Casimir bounds for Ni₁₂Cu₄ as a polyhedron of 4 triangles, 6 quadrilaterals and 4 pentagons

Sites 1…5, 7, 8, 10, 11, 12, 15, 16 are Ni²⁺ (s = 1); sites 6, 9, 13, 14 are Cu²⁺ (s = 1/2). H = Σ J Sᵢ·Sⱼ over 28 bonds (model values, cm⁻¹):
J = 30 on 6–9, 13–14
J = 20 on 3–9, 4–6, 5–6, 6–7, 7–14, 8–9, 8–13, 9–10, 11–13, 12–13, 14–15, 14–16
J = 8 on 1–2, 1–4, 1–16, 2–3, 2–12, 3–4, 3–10, 4–5, 5–15, 7–8, 10–11, 11–12, 12–16, 15–16
Bound E₀, the lowest of its 8,503,056 energies, by splitting H into solvable pieces.

Bounds, including those in the coupled state's steps, are rounded outwards (lower ones down, upper ones up). Gaps, the slack and its shares come from the printed numbers.

If H is a sum of pieces, E₀ is at least the sum of their lowest eigenvalues. S(A) sums the spins on the sites A, so S(A)² = Σ s(s+1) + 2Σ Sᵢ·Sⱼ. Two such spins of sizes a and b, coupled to c (written a ⊗ b → c), have S(A)·S(B) = [c(c+1) − a(a+1) − b(b+1)]/2. Images are under the 4 symmetries generated by (1 2)(3 4)(5 10)(6 9)(7 8)(11 15)(12 16)(13 14) and (1 2)(3 16)(4 12)(5 11)(6 13)(7 8)(9 14)(10 15).

Minimizing each bond, E₀ ≥ −14×8×1×(1 + 1) − 12×20×(1/2)×(1 + 1) − 2×30×(1/2)×(1/2 + 1) = −509. That would need S₃·S(2,4,9,10) = −3×2 − 1 = −7, below its minimum −4.5.

A star is a site with some of its neighbours. A linear program shares the couplings among stars:
  4 S₃·S(2,4,9,10) ≥ −4×1×(7/2 + 1) = −18; likewise S₄·S(1,3,5,6), S₁₂·S(2,11,13,16) and S₁₆·S(1,12,14,15)
  15 S₆·S(4,5,7,9) ≥ −15×(1/2)×(7/2 + 1) = −33.75; likewise S₉·S(3,6,8,10), S₁₃·S(8,11,12,14) and S₁₄·S(7,13,15,16)
  4 S₁·S(2,4,16) ≥ −4×1×(3 + 1) = −16; likewise S₂·S(1,3,12)
  4 S₅·S(4,6,15) ≥ −4×1×(5/2 + 1) = −14; likewise S₁₀·S(3,9,11), S₁₁·S(10,12,13) and S₁₅·S(5,14,16)
  S₆·S(4,5,7) ≥ −(1/2)×(3 + 1) = −2; likewise S₉·S(3,8,10), S₁₃·S(8,11,12) and S₁₄·S(7,15,16)
  4 S₇·S(6,8,14) ≥ −4×1×(2 + 1) = −12; likewise S₈·S(7,9,13)
Pairs in several pieces get their full J: 2×4 = 8 on 1–2, 1–4, 3–4, 3–10, 5–15, 7–8; 15 + 4 + 1 = 20 on 3–9, 5–6, 6–7; 2×15 = 30 on 6–9 (and pairs equivalent by symmetry). So E₀ ≥ −4×18 − 4×33.75 − 2×16 − 4×14 − 4×2 − 2×12 = −327. Triangles such as S(3,9,10)² gain nothing. Bicliques such as S(1,3)·S(2,4) gain nothing.

Any state's mean energy bounds E₀ from above. A collinear state with 2, 4, 5, 7, 9, 10, 13, 16 down frustrates 4–5, 9–10, 11–12, 14–15 and gives −10×10 − 12×8 − 2×7.5 + 2×8 + 2×10 = −175. In a coupled state Sᵢ acts as gᵢS(A) (projection theorem), with g = 1 at first. Joining A to B adds the energy K times the product S(A)·S(B), where K = Σ J gᵢgⱼ over the bonds between them:
  Align S(4,7,9) to 5/2: g = 1/5 for s = 1/2 and 2/5 for s = 1.
  Align S(8,12,14) to 5/2: g = 1/5 for s = 1/2 and 2/5 for s = 1.
  S₁₀ with S₁₁, 1 ⊗ 1 → 0: product (0 − 2 − 2)/2 = −2, K = 8, energy −16.
  S(8,12,14) with S₁₃, 5/2 ⊗ 1/2 → 2: product (6 − 8.75 − 0.75)/2 = −1.75, K = 2×20×(2/5) + 30×(1/5) = 22, energy −38.5; g scales by (8.75 − 1.75)/6 = 7/6 and −1/6.
  S₁ with S(8,12,13,14), 1 ⊗ 2 → 3: product (12 − 2 − 6)/2 = 2, K = 0, energy 0; g scales by (2 + 2)/12 = 1/3 and 2/3.
  S₅ with S₁₅, 1 ⊗ 1 → 0: product (0 − 2 − 2)/2 = −2, K = 8, energy −16.
  S(4,7,9) with S₆, 5/2 ⊗ 1/2 → 2: product (6 − 8.75 − 0.75)/2 = −1.75, K = 2×20×(2/5) + 30×(1/5) = 22, energy −38.5; g scales by (8.75 − 1.75)/6 = 7/6 and −1/6.
  S(1,8,12,13,14) with S₁₆, 3 ⊗ 1 → 2: product (6 − 12 − 2)/2 = −4, K = 8×(1/3) + 8×(14/45) + 20×(7/45) = 124/15, energy −496/15; g scales by (12 − 4)/6 = 4/3 and −1/3.
  S(1,8,12,13,14,16) with S₃, 2 ⊗ 1 → 3: product (12 − 6 − 2)/2 = 2, K = 0, energy 0; g scales by (6 + 2)/12 = 2/3 and 1/3.
  S₂ with S(4,6,7,9), 1 ⊗ 2 → 3: product (12 − 2 − 6)/2 = 2, K = 0, energy 0; g scales by (2 + 2)/12 = 1/3 and 2/3.
  S(1,3,8,12,13,14,16) with S(2,4,6,7,9), 3 ⊗ 3 → 0: product (0 − 12 − 12)/2 = −12, K > 7.42957, energy < −89.154.
So E₀ ≤ −2×16 − 2×38.5 − 496/15 − 89.154 < −231.22, with S = 0.

method | certified E₀ | relative gap to −253.41
28 bonds | ≥ −509.00 | 101%
+ 120 stars | ≥ −327.00 | 29%
+ 4 triangles | ≥ −327.00 | 29%
+ 6 bicliques | ≥ −327.00 | 29%
+ mixtures of S(A)², S(B)², S(A)·S(B) on pairs, ≤ 6 connected sites, stars or bicliques (0.6 s) | ≥ −281.68 | 11%
SDP, ⟨O†O⟩ ≥ 0 for O linear in the spins (37 moments, <0.1 s) | ≥ −428.07 | 69%
SDP, O quadratic (1811 moments, 5 s) | ≥ −261.10 | 3.0%
collinear | ≤ −175.00 | 31%
coupled | ≤ −231.22 | 8.8%
matrix-product state (80 multiplets kept, S = 0, 5 s) | ≤ −253.41 | 0

Uncertified ⟨Sᵢ·Sⱼ⟩, averaged over images, in the matrix-product state (coupled state in brackets): −1.309 (−1.185) on 1–2, −1.235 (−1.220) on 1–4, −1.338 (−1.244) on 3–4, −0.566 (−0.661) on 3–9, −0.269 (0.000) on 3–10, −0.197 (0.000) on 5–6, −1.852 (−2.000) on 5–15, −0.650 (−0.608) on 6–7, −0.330 (−0.350) on 6–9, −1.375 (−1.032) on 7–8. The last split's slack, −253.41 + 327 = 73.59, divides among its pieces by how far their means in that state (from unrounded correlations) exceed their minima:
piece | mean | minimum | share with images
15 S₆·S(4,5,7,9) | −26.14 | −33.75 | 41%
4 S₅·S(4,6,15) | −9.3 | −14 | 26%
4 S₃·S(2,4,9,10) | −13.6 | −18 | 24%
4 S₇·S(6,8,14) | −10.7 | −12 | 4%
S₆·S(4,5,7) | −1.41 | −2 | 3%
4 S₁·S(2,4,16) | −15.11 | −16 | 2%